Moments of a positive wave function for a sextic potential in two dimensions

(a) A particle in two dimensions has H = −∇² + V with V = r⁶ − 4r⁴ − r² (ħ²/2m = 1). E₀ is its lowest energy. Enclose E₀ by the method of Handy and Bessis, with no trial state.
(b) As in (a), with V = r⁶ − 4r⁴ − 2r².

Bounds are rounded outwards (lower ones down, upper ones up). Gaps and percentages come from the rounded numbers as printed.

(a) The ground state has no node, so work among radial states. Here ∇²ψ = ψ″ + ψ′/r, with weight r.

The lowest eigenfunction ψ is positive, so μₙ = (r²ⁿ e^(r² − r⁴/4), ψ) are moments of a positive measure; set μ₀ = 1. Moving H onto the test function gives Eμₙ = (H(r²ⁿ e^(r² − r⁴/4)), ψ), which fixes each next moment.

Eμ₀ = −4μ₀ − μ₁ gives μ₁ = −E − 4. Now μ₁ ≥ 0, that is E ≤ −4.

Eμ₁ = −4μ₀ − 12μ₁ + 3μ₂ gives μ₂ = (−E² − 16E − 44)/3. By Cauchy–Schwarz, μ₀μ₂ − μ₁² ≥ 0, that is −E² − 10E − 23 ≥ 0. Its real zeros are near −6.4142 and −3.59. It is negative for E ≤ −6.42, so E₀ > −6.42.

Eμ₂ = −16μ₁ − 20μ₂ + 7μ₃ gives μ₃ = (−E³ − 36E² − 412E − 1072)/21. By Cauchy–Schwarz, μ₁μ₃ − μ₂² ≥ 0, that is −E⁴ − 26E³ − 185E² − 424E − 172 ≥ 0. Its real zeros are near −16.1, −5.7573, −3.62 and −0.512. It is negative on [−5.75, −4], so E₀ < −5.75.

So −6.42 ≤ E₀ ≤ −5.75, a gap of 11% of the zero-point energy (6.05). Numerically (uncertified) E₀ ≈ −6.160. On the same scale the lower bound misses it by 4.3%, and the upper bounds −4.00 and −5.75 by 36% and 6.8%.

(b) Eμ₀ = −4μ₀ − 2μ₁ gives μ₁ = (−E − 4)/2. Now μ₁ ≥ 0, that is E ≤ −4.

Eμ₁ = −4μ₀ − 12μ₁ + 2μ₂ gives μ₂ = (−E² − 16E − 40)/4. By Cauchy–Schwarz, μ₀μ₂ − μ₁² ≥ 0, that is −E² − 12E − 28 ≥ 0. Its real zeros are near −8.8284 and −3.17. It is negative for E ≤ −8.83, so E₀ > −8.83.

Eμ₂ = −16μ₁ − 20μ₂ + 6μ₃ gives μ₃ = (−E³ − 36E² − 392E − 928)/24. By Cauchy–Schwarz, μ₁μ₃ − μ₂² ≥ 0, that is −E⁴ − 28E³ − 236E² − 672E − 544 ≥ 0. Its real zeros are near −15.3, −8.1385, −3.22 and −1.36. It is negative on [−8.13, −4], so E₀ < −8.13.

So −8.83 ≤ E₀ ≤ −8.13, a gap of 11% of the zero-point energy (6.54). Numerically (uncertified) E₀ ≈ −8.507. On the same scale the lower bound misses it by 4.9%, and the upper bounds −4.00 and −8.13 by 69% and 5.8%.